Weighted clusters for a compass–Heisenberg-type model on the triangle-decorated body-centred cubic lattice, K = (1, 1), J = −0.3

Spins 1/2 with Pauli matrices σ = (X, Y, Z) sit on the infinite body-centred cubic lattice with an extra site joined to both ends of every bond. Its 3D cell has five sites (A, B1 to B4), and A(1,0,0) is A shifted by (1,0,0) cells. Each cell's twelve bonds form two symmetry classes:
class 1, K₁ = 1: x-bonds A–A(1,0,0), A–A(0,1,0), A–A(0,0,1), A–A(1,1,1) (original bonds, making a connected net)
class 2, K₂ = 1: y-bonds A–B1(0,1,0), A–B2, A–B3, A–B4; z-bonds A–B1, A–B2(−1,0,0), A–B3(0,0,−1), A–B4(1,1,1) (making a connected net)
H = Σ K σᵞᵢσᵞⱼ + J Σ σᵢ·σⱼ counts each bond once, with J = −0.3. Here γ is the bond's own axis. Bound the ground-state energy per site, e.

Bounds are rounded outwards (lower ones down, upper ones up). Unless stated otherwise, gaps and percentages come from the printed numbers.

Let k₁, k₂ be the means of ⟨σᵞσᵞ⟩ over each class and c₁, c₂ those of ⟨σ·σ⟩ over each class. Then e = 0.8 k₁ + 1.6 k₂ − 0.24 c₁ − 0.48 c₂. A symmetry that permutes the bonds' axes permutes X, Y and Z with them, by a rotation that includes time reversal if the permutation is odd. One bond is diagonal in Bell states, with levels −0.1, −1.3, 0.7, 0.7. Term by term, e ≥ −(12/5) × 1.3 = −3.1200.

Any state bounds e from above. These repeat a unit along the given cell vectors, perhaps with commuting or disjoint gates on top, so that interval arithmetic can evaluate them on the infinite lattice.
optimized unit | repeated by | e ≤
ten unentangled spins | (1,1,0) (1,0,1) (0,1,1) | −0.76 + 10⁻⁶
ten spins with 24 commuting gates exp(−iθSᶻSᶻ), one a bond, in local axes | (1,1,0) (1,0,1) (0,1,1) | −0.8291
one 10-site cluster | (1,1,0) (1,0,1) (0,1,1) | −0.8107
one 16-site and four 1-site clusters joined by three 4-site gates | (1,1,2) (1,−1,0) (0,1,−1) | −0.8214

For Anderson's cluster bound, spread one cell's total couplings, 4 for k₁, 8 for k₂, −1.2 for c₁ and −2.4 for c₂, over the matching terms in a cluster, to make an operator W. Averaged over its symmetry copies, ⟨W⟩ = 5e in the ground state, so e ≥ λ/5 for its lowest eigenvalue λ. The weights can be tuned, and other terms added with weights that cancel over equivalent places, since neither changes that average. These are six of 50 clusters tried with tuned weights, each the best trade-off of bound and simplicity in its size range, except IV, picked as a weaker contrast:
I, A with four of its 16 neighbours: A, B2(−1,0,0), A(−1,0,0), B2, A(1,0,0)
II, a class-2 bond with five of its 15 neighbours: A, B1(0,1,0), A(0,1,0), B2(−1,0,0), A(−1,0,0), B2, A(1,0,0)
III, a class-2 bond with seven of its 15 neighbours: A, B1(0,1,0), A(0,1,0), B2(−1,0,0), A(−1,0,0), B2, A(1,0,0), B1, A(0,−1,0)
IV, A with eight of its 16 neighbours: A, B2(−1,0,0), A(−1,0,0), B1, B3(0,0,−1), B4(1,1,1), A(0,−1,0), A(0,0,−1), A(1,1,1)
V, a class-2 bond with nine of its 15 neighbours: A, B1(0,1,0), A(0,1,0), B2(−1,0,0), A(−1,0,0), B2, A(1,0,0), B3(0,0,−1), B4(1,1,1), A(0,0,−1), A(1,1,1)
VI, a class-2 bond with eleven of its 15 neighbours: A, B1(0,1,0), A(0,1,0), B2(−1,0,0), A(−1,0,0), B2, A(1,0,0), B1, A(0,−1,0), B3(0,0,−1), B4(1,1,1), A(0,0,−1), A(1,1,1)

The table has certified lower bounds on e, with the number of free weights in brackets. The gap is from a row's best bound to the best trial state's energy, relative to that energy's magnitude, 0.8291.
cluster | sites | bonds by class | equal weights | tuned weights | added pair terms | added four-site terms | gap | seconds
I | 5 | 2+4 | −1.1322 | −1.1224 (2) | −1.1221 (5) | none free | 35% | 0.1
II | 7 | 3+6 | −1.1315 | −1.0605 (14) | −1.0551 (43) | not run | 27% | 0.3
III | 9 | 4+8 | −1.1303 | −1.0100 (2) | −1.0068 (6) | none free | 21% | 0.5
IV | 9 | 4+8 | −1.1342 | −1.0631 (2) | −1.0599 (6) | none free | 28% | 0.5
V | 11 | 5+10 | −1.1295 | −0.9829 (20) | −0.9794 (100) | not run | 18% | 29
VI | 13 | 6+12 | −1.1291 | −0.9646 (14) | −0.9623 (82) | not run | 16% | 54
On VI, tuned weights close 55% of the gap from −1.1291 and added pair terms 0.77%. The 7 sites of II beat the 9 of IV by 0.0048.

Number the sites of VI from 1 to 13. Each row's terms share its weight evenly.
for | terms | equal weight | mean in a ground state of that W | tuned weight
k₁ | 1–3, 1–7 | 4/3 | −0.290 | 1.27
k₁ | 1–5, 1–9 | 4/3 | −0.298 | 1.37
k₁ | 1–12, 1–13 | 4/3 | −0.298 | 1.36
k₂ | 1–2, 1–6 | 4/3 | −0.195 | 2.08
k₂ | 1–4, 1–8 | 4/3 | −0.241 | 1.74
k₂ | 1–10, 1–11 | 4/3 | −0.241 | 1.73
k₂ | 2–3, 6–7 | 4/3 | −0.926 | 0.8
k₂ | 4–5, 8–9 | 4/3 | −0.909 | 0.83
k₂ | 10–12, 11–13 | 4/3 | −0.909 | 0.82
c₁ | 1–3, 1–7 | −0.4 | −0.460 | −0.39
c₁ | 1–5, 1–9 | −0.4 | −0.507 | −0.41
c₁ | 1–12, 1–13 | −0.4 | −0.507 | −0.4
c₂ | 1–2, 1–6 | −0.4 | −0.544 | −0.45
c₂ | 1–4, 1–8 | −0.4 | −0.576 | −0.57
c₂ | 1–10, 1–11 | −0.4 | −0.576 | −0.57
c₂ | 2–3, 6–7 | −0.4 | 0.991 | −0.24
c₂ | 4–5, 8–9 | −0.4 | 0.966 | −0.29
c₂ | 10–12, 11–13 | −0.4 | 0.966 | −0.28
Equal weights let k₂ be −0.926 on 2–3 but −0.195 on the equivalent 1–2. Tuning gives these two terms the weights 0.40 and 1.0, and both means become −0.451 in a mixture of the tuned W's lowest states. With these rounded weights, interval Cholesky factorization proves W ≥ −4.8229, so e ≥ −0.9646.

That optimum still tells apart operators that the lattice makes equivalent. Added terms equalize the sets (a), (b) and (c) in turn, each the best of up to four tried, using 15 of the 68 further free weights.
set | added terms | mean just before its turn | weight
(a) | Y₃Y₇ | −0.022 | 0.02
(a) | Z₃Z₇ | 0.183 | 0.04
(a) | Y₅Y₉ | 0.082 | 0
(a) | Z₅Z₉ | 0.031 | −0.01
(a) | Y₅Y₁₂, Y₅Y₁₃, Y₉Y₁₂, Y₉Y₁₃ | 0.082 | −0.01
(a) | Z₅Z₁₂, Z₅Z₁₃, Z₉Z₁₂, Z₉Z₁₃ | 0.031 | −0.03
(a) | Y₁₂Y₁₃ | 0.082 | 0
(a) | Z₁₂Z₁₃ | 0.031 | −0.01
(b) | X₁X₂, X₁X₆ | 0.099 | 0.3
(b) | X₁X₄, X₁X₈ | 0.114 | −0.22
(b) | X₁X₁₀, X₁X₁₁ | 0.114 | −0.22
(b) | X₂X₃, X₆X₇ | 0.169 | 0.38
(b) | X₄X₅, X₈X₉ | 0.148 | −0.13
(b) | X₁₀X₁₂, X₁₁X₁₃ | 0.148 | −0.11
(c) | X₂X₆ | −0.143 | −0.04
(c) | X₄X₈ | −0.035 | 0.01
(c) | X₄X₁₀, X₄X₁₁, X₈X₁₀, X₈X₁₁ | −0.035 | 0.03
(c) | X₁₀X₁₁ | −0.035 | 0
The 18 earlier weights are now 1.41, 1.28, 1.31, 2.37, 1.56, 1.56, 1.09, 0.7, 0.72, −0.45, −0.38, −0.37, −0.58, −0.47, −0.47, −0.42, −0.23, −0.23. With this rounding, W ≥ −4.8141, so e ≥ −0.9629, a gain of 0.0017. With unrounded weights, the three steps bring 30%, 48% and 22% of the gain. The table's −0.9623 comes from a separate certificate, with all 82 free weights tuned to seven decimals.

The best lower bound is the table's entry for VI with added pair terms, whose certificate isn't printed. So −0.9623 ≤ e ≤ −0.8291, which is 0.0691 to 0.2023 below the unentangled state's −0.76.
uncertified mean | optimum of cluster VI | best trial state | difference × coefficient in e
k₁ | −0.5061 | −0.5907 | −0.0677
k₂ | −0.4459 | −0.3379 | 0.1728
c₁ | −0.6378 | −0.8391 | 0.0483
c₂ | −0.0061 | 0.0362 | −0.0203
The last column adds up to 0.1331, which differs from cluster VI's gap of 0.1332 owing to rounding.

Retuning cluster V, without added terms, at other values of J gives these bounds, beside its uncertified means:
J | e ≥ | k₁ | k₂ | c₁ | c₂
−0.9 | −1.6395 | 0.36 | −0.07 | 0.86 | 0.83
−0.7 | −1.2574 | 0.29 | −0.15 | 0.75 | 0.73
−0.5 | −0.9604 | −0.04 | −0.38 | 0.04 | 0.38
−0.1 | −1.1267 | −0.60 | −0.47 | −0.69 | −0.28
0.1 | −1.3725 | −0.61 | −0.47 | −0.53 | −0.62
0.5 | −2.0170 | −0.51 | −0.47 | −0.35 | −0.90
Used as a trial state at another J, the original ground state has energy e + (0.8 c₁ + 1.6 c₂)(J + 0.3), which can't be below that row's bound. Since e ≤ −0.8291, J = 0.1 gives 0.8 c₁ + 1.6 c₂ ≥ (−1.3725 + 0.8291)/0.4 ≥ −1.359 and J = −0.5 gives 0.8 c₁ + 1.6 c₂ ≤ (−0.9604 + 0.8291)/(−0.2) ≤ 0.657.